One biased qubit and two modes with transverse and quadrature coupling

With Pauli matrices X, Y, Z and untruncated oscillators a and b, in units of a's quantum,
H = 0.5(X + Z) + a†a + 2b†b + 0.8X(a + a†) + [0.5iYb† + h.c.].
Bound the ground energy E from below, by sums of squares and by constraints on the ground state's moments.

Bounds are rounded outwards (lower ones down, upper ones up). Gaps and percentages come from the printed numbers, unless stated otherwise.

H is real. A Ritz state with up to 10 quanta gives E ≤ −1.27775925, which is S ≈ 0.571 below the uncoupled level at −0.707. Dropping the squares A†A with A = 0.8X + a and 2A†A with A = 0.25iY + b leaves −0.765 + 0.5(X + Z), so E ≥ −1.4722, a gap of 0.34 S.

Any other squares A†A may be dropped too, if what remains acts on the qubit alone. Letting A combine a, a†, b, b† and qubit operators of the same symmetry gives −1.3202, closing 78% of that gap. Further terms in A, the best pair first, with the runners-up in brackets:
Za and Za†: −1.2903, 94% closed (in their place, the pair with Zb would reach about −1.2945 and that with iYa −1.2990).
iYa and iYa†: −1.2793, 99% closed (in their place, the pair with Zb would reach about −1.2874 and that with iYb −1.2881).

Pruned and rounded, such a certificate is H = R + Σ Qᵢⱼvᵢ†vⱼ, with Q positive semidefinite and given by its lower triangle:
v = (X, iY, Z, a, a†, b, b†, Za, Za†),
Q = [0.077; −0.256, 0.951; −0.097, 0.25, 0.219; −0.028, 0.073, 0.058, 0.017; 0.028, −0.073, −0.058, −0.016, 0.017; −0.043, 0.353, 0.049, −0.015, 0.015, 1.974; 0.043, −0.147, −0.049, −0.015, 0.015, 0, 0.026; −0.163, 0.738, −0.028, 0.006, −0.006, 0.008, −0.109, 0.956; −0.017, 0.062, 0.028, 0.006, −0.006, 0.109, −0.008, 0.016, 0.01].
Expanding reproduces H's terms with oscillators, for example:
Xa: −0.028 + 0.028 + 0.738 + 0.062 = 0.8
iYb: −0.353 − 0.147 = −0.5
a†a: 0.017 + 0.017 + 0.956 + 0.01 = 1
b†b: 1.974 + 0.026 = 2
a: −0.028 + 0.028 = 0
iYa: 0.163 − 0.017 − 0.073 − 0.073 = 0
Za: 0.058 − 0.058 = 0
Xb: −0.043 + 0.043 = 0
Zb: 0.049 − 0.049 = 0
a²: −0.016 + 0.016 = 0
What remains is R = −1.3, so E ≥ −1.3. This short version closes 89% of the first gap.

Allowing every A that is linear in the oscillators is the same as minimizing ⟨H⟩ over moments of degree 2 with all ⟨A†A⟩ ≥ 0, and gives −1.27856. An eigenstate also has ⟨[H, O]⟩ = 0, which that optimum violates. Of the most violated cases, these four gain most, with shares from unrounded bounds:
[H, Za] = −0.8iY − iYa − Za − 1.6i(Ya² + Ya†a) + Xab − Xb†a has the mean 0.018. Imposed alone, it closes 7.7% of what is left.
[H, iYa] = −0.8Z + Xa − Za − iYa − 1.6(Za² + Za†a) has the mean 0.020. Imposed alone, it closes 2.9% of what is left.
[H, iYb] = 0.5 + Xb − Zb − 2iYb − 1.6(Zab + Za†b) has the mean −0.0067. Imposed alone, it closes under 1% of what is left.
[H, Zb] = −0.5X − iYb − 2Zb − 1.6i(Yab + Ya†b) + Xb² − Xb†b has the mean −0.0044. Imposed alone, it closes under 1% of what is left.
A ground state has ⟨O†[H, O]⟩ ≥ 0 as well, since O cannot lower its energy. The cases that limit the fourth moments are
O = a²: ⟨1.6Xa†²a + 2a†²a²⟩ ≤ 0.
O = ab: ⟨0.5iYa†b†a + 0.8Xa†b†b + 3a†b†ab⟩ ≤ 0.
O = b²: ⟨iYb†²b + 4b†²b²⟩ ≤ 0.

In the table O runs over the products whose commutator fits the degree, and ⟨Oᵢ†[H, Oⱼ]⟩ is a positive matrix.
constraints | moments | lower bound | gap/S | time
degree 2: squares | 32 | −1.27856 | 0.0014 | 10 ms
and [H, O] | 32 | −1.27823 | 8.2e-4 | 10 ms
and O†[H, O] | 32 | −1.27823 | 8.2e-4 | 20 ms
degree 4: squares alone | 145 | −1.27856 | 0.0014 | 70 ms
and O†[H, O] for O = a², ab, b² | 145 | −1.277810 | 8.9e-5 | 60 ms
and [H, O] | 145 | −1.277770 | 1.9e-5 | 90 ms
and O†[H, O] | 145 | −1.27775928 | 5.3e-8 | 0.1 s
Squares of degree 4 alone gain nothing, as their quartic terms cannot cancel. The solver's residuals are bounded with the ground state's ‖aᵏψ‖ ≤ 0.8ᵏ and ‖bᵏψ‖ ≤ 0.25ᵏ, which follow from taking those powers for O. Maximizing ⟨H⟩ under the last row's constraints gives E ≤ −1.2777578 with no trial state.

With ⟨H⟩ held below the Ritz bound, the sixth row encloses these moments of the equal mixture of ground states:
moment | first row's optimum (uncertified) | proved
⟨X⟩ | −0.892 | [−0.8948, −0.8946]
⟨Z⟩ | −0.345 | [−0.3448, −0.3447]
⟨Xa⟩ | −0.694 | [−0.6930, −0.6928]
⟨iYb⟩ | 0.102 | [0.1004, 0.1005]
⟨a²⟩ | 0.555 | [0.5542, 0.5544]
⟨a†a⟩ | 0.529 | [0.5289, 0.5290]
⟨b†b⟩ | 0.011 | [0.0110, 0.0111]